Magnetization steps of spins 3/2 on a sawtooth ring of 4 triangles

All 8 sites have spin s = 3/2. H = Σ J Sᵢ·Sⱼ over 12 bonds:
J = 3 on 1–2, 1–8, 2–3, 3–4, 4–5, 5–6, 6–7, 7–8
J = 1 on 1–3, 1–7, 3–5, 5–7
Bound the lowest energy E(S) of each total spin. With M the total Sᶻ, which M are provably the ground state's in H − hM?

Bounds on E(S) are rounded outwards (lower ones down, upper ones up). Gaps, steps and percentages come from the printed numbers.

The polarized state has E(12) = 8×6.75 + 4×2.25 = 63. A magnon Σ uᵢS⁻ᵢ lowers this by ε if εuᵢ = Σⱼ J sⱼ(uᵢ − uⱼ). Here Σⱼ J sⱼ is 12 on {1,3,5,7} and 9 on {2,4,6,8}, which leads to ε(ε − 9)(ε − 15)(ε − 18)(ε² − 21ε + 135/2)² = 0. The largest ε is 18. With each spin split into 2s spins 1/2, magnons are bosons whose hard cores and SᶻSᶻ repulsion (J > 0) only raise the energy, so E(12 − k) ≥ 63 − 18k, and ε is the saturation field. A mode with this ε has u = 1 on {1,3,5,7} and −1 on {2,4,6,8}.

For S = 3, split H − 4.5M into solvable pieces, whose minima add up to a lower bound. S(A) sums the spins on the sites A, and a ⊗ b → c gives the sizes of two spins and of their sum. M′ is a piece's own M:
  2 S₁·S(2,8) − 1.5M′ is least at 3/2 ⊗ 3 → 3/2: 2×(−6) − 1.5×(3/2) = −14.25; likewise S₃·S(2,4), S₅·S(4,6) and S₇·S(6,8)
  0.5 S(1,2,3)² − 1.5M′ is least at spin 1/2: 0.5×0.75 − 1.5×(1/2) = −0.375; likewise S(1,7,8)², S(3,4,5)² and S(5,6,7)²
Bonds in several pieces get their full J: 2 + 1 = 3 on 1–2 (and bonds equivalent by symmetry). The pieces' fields total 3×1.5 = 4.5 on every site. Subtract the squares' s(s+1) terms, 22.5. The sum is −4×14.25 − 4×0.375 − 22.5 = −81, so at M = S, E(S) ≥ −81 + 4.5S.

A moment bound minimizes ⟨H⟩ requiring only ⟨O†O⟩ ≥ 0 for spin polynomials O of a given degree (at degree 3, scalars and vectors on connected sites), and that S² acts as S(S+1) in the moments used. From degree 2 it also uses two facts about a sector's lowest state: ⟨[H, Sᵢ·Sⱼ×Sₖ]⟩ = 0, and ⟨[O, [H, O]]⟩ ≥ 0 for O = Σ c Sᵢ·Sⱼ. At S = 3 the sizes are 6 (<0.1 s), 71 (0.1 s) and 309 (0.3 s) moments. Certified bounds on E(S), with the pieces retuned for each S:
S | multiplets | magnons ≥ | pieces ≥ | degree 1 ≥ | degree 2 ≥ | degree 3 ≥ | trial ≤
11 | 7 | 45.00 | 43.50 | 23.99 | 44.19 | 44.99 | 45.00
10 | 28 | 27.00 | 24.00 | 7.49 | 26.87 | 27.62 | 27.72
9 | 84 | 9.00 | 5.50 | −7.51 | 11.04 | 11.83 | 12.08
8 | 202 | −9.00 | −11.00 | −21.01 | −3.29 | −2.46 | −2.14
7 | 406 | −27.00 | −25.36 | −33.01 | −16.12 | −15.25 | −14.92
6 | 700 | −45.00 | −38.00 | −43.51 | −27.41 | −26.55 | −26.21
5 | 1044 | −63.00 | −49.50 | −52.51 | −37.17 | −36.34 | −36.00
4 | 1351 | −81.00 | −60.20 | −60.01 | −45.36 | −44.60 | −44.28
3 | 1505 | −99.00 | −67.50 | −66.01 | −51.95 | −51.29 | −51.01
2 | 1400 | −117.00 | −69.00 | −70.51 | −56.88 | −56.35 | −56.10
1 | 1000 | −135.00 | −69.00 | −73.51 | −60.14 | −59.71 | −59.55
0 | 364 | −153.00 | −69.00 | −75.01 | −61.72 | −61.36 | −61.25

Relative to the spectrum's width, about 63 + 61.25 = 124.25, the worst gaps to the trial energies are 74% for magnons (at S = 0), 13% for pieces (at S = 3), 17% for degree 1 (at S = 11), 0.97% for degree 2 (at S = 6) and 0.27% for degree 3 (at S = 5).

M = S is lowest wherever its trial energy − hS is below the lower bound − hS′ of every other spin S′. That proves these steps below saturation:
  M = 0 between h = 0 and −59.71 + 61.25 = 1.54
  M = 1 between h = −59.55 + 61.36 = 1.81 and −56.35 + 59.55 = 3.2
  M = 2 between h = −56.1 + 59.71 = 3.61 and −51.29 + 56.1 = 4.81
  M = 3 between h = −51.01 + 56.35 = 5.34 and −44.6 + 51.01 = 6.41
  M = 4 between h = −44.28 + 51.29 = 7.01 and −36.34 + 44.28 = 7.94
  M = 5 between h = −36 + 44.6 = 8.6 and −26.55 + 36 = 9.45
  M = 6 between h = −26.21 + 36.34 = 10.13 and −15.25 + 26.21 = 10.96
  M = 7 between h = −14.92 + 26.55 = 11.63 and −2.46 + 14.92 = 12.46
  M = 8 between h = −2.14 + 15.25 = 13.11 and 11.83 + 2.14 = 13.97
  M = 9 between h = 12.08 + 2.46 = 14.54 and 27.62 − 12.08 = 15.54
  M = 10 between h = 27.72 − 11.83 = 15.89 and 45 − 27.72 = 17.28
  M = 11 between h = 45 − 27.62 = 17.38 and 63 − 45 = 18
The widest of these, at M = 0, spans 8.6% of the saturation field.